Quantum free energy of an ion in a soft cubic cage at T = 1/2

With ħ and Boltzmann's constant 1, H = (p_x² + p_y² + p_z²)/2 + V on the whole of space, and V = (1/2)x² + (1/2)y² + (1/2)z² + (1/4)(x² + y² + z²)² + (1/2)x⁴ + (1/2)y⁴ + (1/2)z⁴. Bound F = −T ln Z, where Z = tr e^(−H/T).

Bounds are rounded outwards (lower ones down, upper ones up), and the gaps between them come from the printed numbers, unless stated otherwise.

Expanded, V = (3/4)x⁴ + (1/2)x²y² + (1/2)x²z² + (3/4)y⁴ + (1/2)y²z² + (3/4)z⁴ + (1/2)x² + (1/2)y² + (1/2)z².

Take a Gaussian state centred at 0 with covariances [3/11, 0, 0; 0, 3/11, 0; 0, 0, 3/11] in position and [1, 0, 0; 0, 1, 0; 0, 0, 1] in momentum. By Wick, ⟨x⁴⟩ = 27/121, ⟨x²y²⟩ = 9/121, ⟨x²z²⟩ = 9/121, ⟨y⁴⟩ = 27/121, ⟨y²z²⟩ = 9/121, ⟨z⁴⟩ = 27/121, ⟨x²⟩ = 3/11, ⟨y²⟩ = 3/11 and ⟨z²⟩ = 3/11, so ⟨H⟩ = 3/2 + 81/484 + 9/242 + 9/242 + 81/484 + 9/242 + 81/484 + 3/22 + 3/22 + 3/22 = 111/44. The covariances' product has eigenvalues (n + ½)² = 3/11, 3/11, 3/11, and those Bose occupations give the entropy S = Σ[(n + 1)ln(n + 1) − n ln n] ≈ 0.3213. Any state has ⟨H⟩ − TS ≥ F (Gibbs–Bogoliubov), so F ≤ 2.3621.

Oscillator states |n,m,l⟩ of frequencies 2, 2 and 2 have ⟨H⟩ = (9/32)n² + (1/8)nm + (1/8)nl + (9/32)m² + (1/8)ml + (9/32)l² + (53/32)n + (53/32)m + (53/32)l + 153/64, whose lowest values are 2.391, 4.328, 4.328, 4.328, 6.391, 6.391, 6.391. By Peierls's inequality their Boltzmann factors sum to at most Z, so all those with n, m, l ≤ 9 together give F ≤ 2.3598.

From below, V = (4/3)x² + (4/3)y² + (4/3)z² − 5/12 + P with P = (1/4)(x² + y² + z² − 1)² + (1/2)(x² − 1/3)² + (1/2)(y² − 1/3)² + (1/2)(z² − 1/3)² ≥ 0. Dropping P lowers every level, and leaves a harmonic well with floor −5/12 and ω² = 8/3, 8/3, 8/3. The floor plus Σ T ln(2 sinh(ω/2T)), about −0.41667 + 0.79704 + 0.79704 + 0.79704, gives F ≥ 1.9744.

Another split, picked for its gap in a larger basis, is V = (17/4)x² + (17/4)y² + (17/4)z² − 135/16 + P with P = (1/4)(x² + y² + z² − 9/2)² + (1/2)(x² − 3/2)² + (1/2)(y² − 3/2)² + (1/2)(z² − 3/2)². Now keep P, and let Π project on the harmonic well's states of few quanta. The levels of ΠHΠ bound F from above. Replacing P by the smaller PΠ(ΠPΠ)⁻¹ΠP (Bazley–Fox) bounds it from below, and changes only finitely many harmonic levels, so the rest sum exactly. Gaps are relative to the estimated mean energy above V's minimum, Δ ≈ 2.50.
quanta | states | F ≥ | F ≤ | gap/Δ | time
1 | 4 | 0.669 | 2.658 | 80% | <0.01 s
2 | 10 | 2.196 | 2.364 | 6.7% | 0.01 s
3 | 20 | 2.330 | 2.348 | 0.72% | 0.02 s
4 | 35 | 2.3375 | 2.3395 | 0.080% | 0.03 s
6 | 84 | 2.33810 | 2.33828 | 0.0072% | 0.08 s
8 | 165 | 2.3381431 | 2.3381530 | 0.00040% | 0.2 s
11 | 364 | 2.3381452 | 2.3381456 | 1.6×10⁻⁵% | 1 s
With 20 states the first levels lie in [2.36, 2.38], [4.27, 4.29], [4.27, 4.29], [4.27, 4.29], [5.76, 6.66], [5.76, 6.66], [5.76, 6.66]. With the first split, 84 states would leave an unrounded gap of 0.061% of Δ. That split's harmonic bound beats the first row's lower bound.

These are the bounds on F over a range of temperatures, with each simple method's parameters chosen anew.
T | harmonic: F ≥ | 364 states | Gaussian: F ≤ | Peierls: F ≤
1 | 1.413 | [1.919, 1.920] | 1.967 | 1.962
1/2 | 1.974 | [2.338, 2.339] | 2.363 | 2.360
1/4 | 2.031 | [2.370, 2.371] | 2.391 | 2.391
1/8 | 2.033 | [2.371, 2.372] | 2.391 | 2.391